Deep tunnelling of CD₃ in 2-methylbenzaldehyde

The CD₃ group of 2-methylbenzaldehyde (SMILES Cc1ccccc1C=O), with the dihedral C(also bonded to C and C)–C–C–O near 180°, turns about its C–C bond. In cm⁻¹, on 2π-periodic functions,

H = −2.72 d²/dφ² + V, V = 475(1 − cos 3φ)/2.

V was fitted to MP2/def2-TZVP energies along a relaxed scan, and F = 2.72 comes from the reduced moment of inertia; the rounded numbers define H.

The ground state, of energy E₀, has period 2π/3. The lowest level whose state gains a phase exp(2πi/3) over that angle lies higher by δ. Bound δ without subtracting two energies. All claims are about this model, not about experiment.

Bounds on E₀, δ and the integrals M and R are rounded outwards (lower ones down, upper ones up), but the tabulated q± and ψ± to the nearest. Ratios, percentages and bounds on δ come from the printed numbers.

Put θ = 3φ, let ψ be the ground state, and write M = ∫ψ² dθ and R = ∫ψ⁻² dθ over one period. Write the other state as fψ, with f(θ + 2π) = exp(2πi/3)f(θ). Then δ = min 24.48∫ψ²|f′|²/∫ψ²|f|². Over any period f changes by √3|f|, so by Cauchy–Schwarz 3|f|² ≤ R∫ψ²|f′|², and δ ≥ 73.44/(MR). Since it is one cosine, V rises all the way from θ = 0 to π, and ψ falls. Now try f = 1 + (exp(2πi/3) − 1)t, with t(θ) = R⁻¹∫₀^θ ψ⁻². It has |f|² = 1 − 3t(1 − t), and ψ²t ≤ θ/R up to π, so ∫ψ²|f|² ≥ M − 3π²/R and δ ≤ 73.44/(MR − 3π²).

A rough E₀ is enough. With c = cos θ, exp(2.07c) has local energy 132.6056 − 186.8264c + 104.8944c² ≥ 49.4, which is Barta's lower bound. The state cos^8(θ/2) has ⟨c⟩ = 8/9 and energy 24.48·8²/60 + 475/18 ≈ 26.11 + 26.39. So 49.4 ≤ E₀ ≤ 52.6.

Start at the barrier top with ψ = 1, ψ′ = 0, and follow ψ″ = qψ, q = (V − E₀)/24.48, into the well. By Sturm's comparison a larger q makes ψ larger. On 8 steps of 22.5°, use q₊ = (max V − 49.4)/24.48 or q₋ = (min V − 52.6)/24.48, with values of ψ± at each step's end:

θ | V | q₋ | q₊ | ψ₋ | ψ₊
180° to 157.5° | 475.0 to 456.9 | 16.52 | 17.39 | 2.57 | 2.67
157.5° to 135° | 456.9 to 405.4 | 14.41 | 16.65 | 11.3 | 12.9
135° to 112.5° | 405.4 to 328.4 | 11.27 | 14.54 | 44.9 | 59.6
112.5° to 90° | 328.4 to 237.5 | 7.553 | 11.40 | 146 | 238
90° to 67.5° | 237.5 to 146.6 | 3.840 | 7.684 | 368 | 779
67.5° to 45° | 146.6 to 69.6 | 0.6929 | 3.971 | 700 | 1990
45° to 22.5° | 69.6 to 18.1 | −1.410 | 0.8236 | 975 | 3830
22.5° to 0° | 18.1 to 0.0 | −2.149 | −1.279 | held | 5430

The first entries are cosh(4.064π/8) and cosh(4.170π/8). ψ₋ is held constant from the step on which it would turn down, since the true ψ keeps rising. Integrating exactly, M ≤ 2∫ψ₊² ≤ 2.60×10⁷ and R ≤ 2∫ψ₋⁻² ≤ 0.494, which already proves δ ≥ 5.71×10⁻⁶ cm⁻¹. The table refines the steps, and its starred rows use 52.338 ≤ E₀ ≤ 52.34, from 11 plane waves and a Schur complement.

steps | M | R | δ | upper/lower | time
8 | [1600000, 2.60×10⁷] | [0.480, 0.494] | [5.71×10⁻⁶, 9.57×10⁻⁵] | 17 | 1 ms
20 | [3830000, 1.25×10⁷] | [0.4807, 0.4856] | [1.20×10⁻⁵, 3.99×10⁻⁵] | 3.3 | 2 ms
100 | [5900000, 8290000] | [0.4814, 0.4838] | [1.83×10⁻⁵, 2.59×10⁻⁵] | 1.42 | 8 ms
500 | [6430000, 7620000] | [0.4815, 0.4836] | [1.99×10⁻⁵, 2.38×10⁻⁵] | 1.20 | 30 ms
2500 | [6530000, 7500000] | [0.4816, 0.4836] | [2.02×10⁻⁵, 2.34×10⁻⁵] | 1.16 | 200 ms
2500* | [6608000, 6665000] | [0.483334, 0.483358] | [2.279×10⁻⁵, 2.300×10⁻⁵] | 1.0092 | 200 ms
20000* | [6632600, 6640200] | [0.4833439, 0.4833478] | [2.2881×10⁻⁵, 2.2909×10⁻⁵] | 1.0012 | 1.4 s

At 2500 steps the rough E₀ accounts for 94% of ln(upper/lower). In the end E₀ is known to 0.002 cm⁻¹ and δ to 2.8×10⁻⁸, or 0.12% of itself; subtraction would need both levels to 10 digits (uncertified, it gives 2.2895×10⁻⁵). Half a tunnelling period of the CD₃ group in 2-methylbenzaldehyde is about 7.3×10⁻⁷ s. Mathieu's deep-well formula 146.88·√(2/π)·s^(3/4)·exp(−4√s), with s = 475/24.48 ≈ 19.4036, gives 2.41×10⁻⁵, or 1.05 times the lower bound.

Gaps and ratios use the printed bounds unless stated. Intermediate decimals and uncertified values are each rounded from full precision. The final bounds are the row with 20000 steps, and the worked staircase is the first row.